The transverse-field Ising model on an elongated square bipyramid, at Γ = 1.5

With Pauli matrices on 10 sites, H = C − Γ Σ Xᵢ and C = Σ J ZᵢZⱼ over 20 bonds:
J = 1 on 1–2, 1–4, 1–5, 1–9, 2–3, 2–6, 2–9, 3–4, 3–7, 3–9, 4–8, 4–9, 5–6, 5–8, 5–10, 6–7, 6–10, 7–8, 7–10, 8–10
Bound the lowest energy E₀.

Bounds are rounded outwards (lower ones down, upper ones up), and the values g(b) are rounded down before they are summed. Errors come from the printed bounds.

C is least, −12, in 8 configurations, such as {2,4,5,7} down, which frustrates 1–9, 3–9, 6–10, 8–10. So −12 − 10×1.5 = −27 ≤ E₀ ≤ −15, the energy with every X = 1. Give each site half of its bonds' energy, of size at most ½Σ|J|. Xᵢ anticommutes with that, so E₀ ≥ −10×√(1.5² + 2²) ≥ −25.000. That ignores frustration. Sharing out only 0.55C, and bounding the rest by C's minimum, E₀ ≥ −0.45×12 − 10×√(1.5² + 1.1²) ≥ −24.002.

No off-diagonal element is positive, so E₀ ≥ min Hψ/ψ over configurations, for any ψ > 0 (Barta). Take ψ = r^(C/2) with r = 0.779. If flipping site i raises C by 2bᵢ, then Hψ/ψ = Σ g(bᵢ) with g(b) = −b/2 − 1.5×0.779ᵇ, which is at least −2.553 at b = 4, −1.911 at 2, −1.5 at 0, −1.472 at −2, −2.074 at −4. The worst configuration at each value of C:
C | configurations | down spins of the worst | Hψ/ψ
−12 | 8 | {2,4,5,7} | 4g(4) + 4g(2) + 2g(0) ≥ −20.856
−8 | 40 | {2,5,7,9} | 2g(4) + 5g(2) + 2g(0) + g(−2) ≥ −19.133
−4 | 314 | {2,4,5} | 3g(4) + g(2) + 4g(0) + g(−2) + g(−4) ≥ −19.116
0 | 368 | {2,5,9} | g(4) + 3g(2) + 2g(0) + 3g(−2) + g(−4) ≥ −17.776
4 | 198 | {1,3} | 2g(4) + 3g(0) + 2g(−2) + 3g(−4) ≥ −18.772
8 | 72 | {1,9} | 2g(2) + 2g(0) + 2g(−2) + 4g(−4) ≥ −18.062
12 | 22 | {1} | g(4) + 4g(−2) + 5g(−4) ≥ −18.811
20 | 2 | {} | 10g(−4) ≥ −20.74
So Barta's bound is E₀ ≥ −20.856.

The eigenvector certifies −18.46813 ≤ E₀ ≤ −18.46812. It has mean X ≈ 0.70, and weight ≈ 0.43 on the 8 minima of C. Optimized Barta and Rayleigh bounds, with sizes counted after symmetry, and errors from that upper end relative to the 3.46812 that it gains below −15:
  log ψ ∝ C (1 parameter): −20.840 (68%) and −18.036 (12%)
  a weight per bond (3 parameters): −20.278 (52%) and −18.199 (7.8%)
  + ZᵢZⱼ at distance 2 (6 parameters): −19.052 (17%) and −18.416 (1.5%)
  + all ZᵢZⱼ (8 parameters): −18.837 (11%) and −18.435 (0.95%)
  + any function of each bᵢ (12 parameters): −18.684 (6.2%) and −18.449 (0.55%)
Minimizing ⟨H⟩ subject only to ⟨O†O⟩ ≥ 0 needs no enumeration. It gives −18.961 (14%; 26 moments) with O spanned by 1 and single Paulis, −18.961 (14%; 54 moments) with bond ZZ too and −18.524 (1.6%; 320 moments, 0.6 s) with all bond strings.

The two simple lower bounds at other fields, each retuned, with wC shared out among the sites and the rest bounded by C's minimum:
Γ | w | anticommutation ≥ | r | Barta ≥ | E₀ ≤
0.25 | 0.1 | −14.01 | 0.53 | −12.86 | −12.59
1 | 0.4 | −20.01 | 0.721 | −17.17 | −15.48
3 | 1 | −36.06 | 0.8647 | −33.69 | −31.51
10 | 1 | −101.99 | 0.9529 | −101.31 | −100.47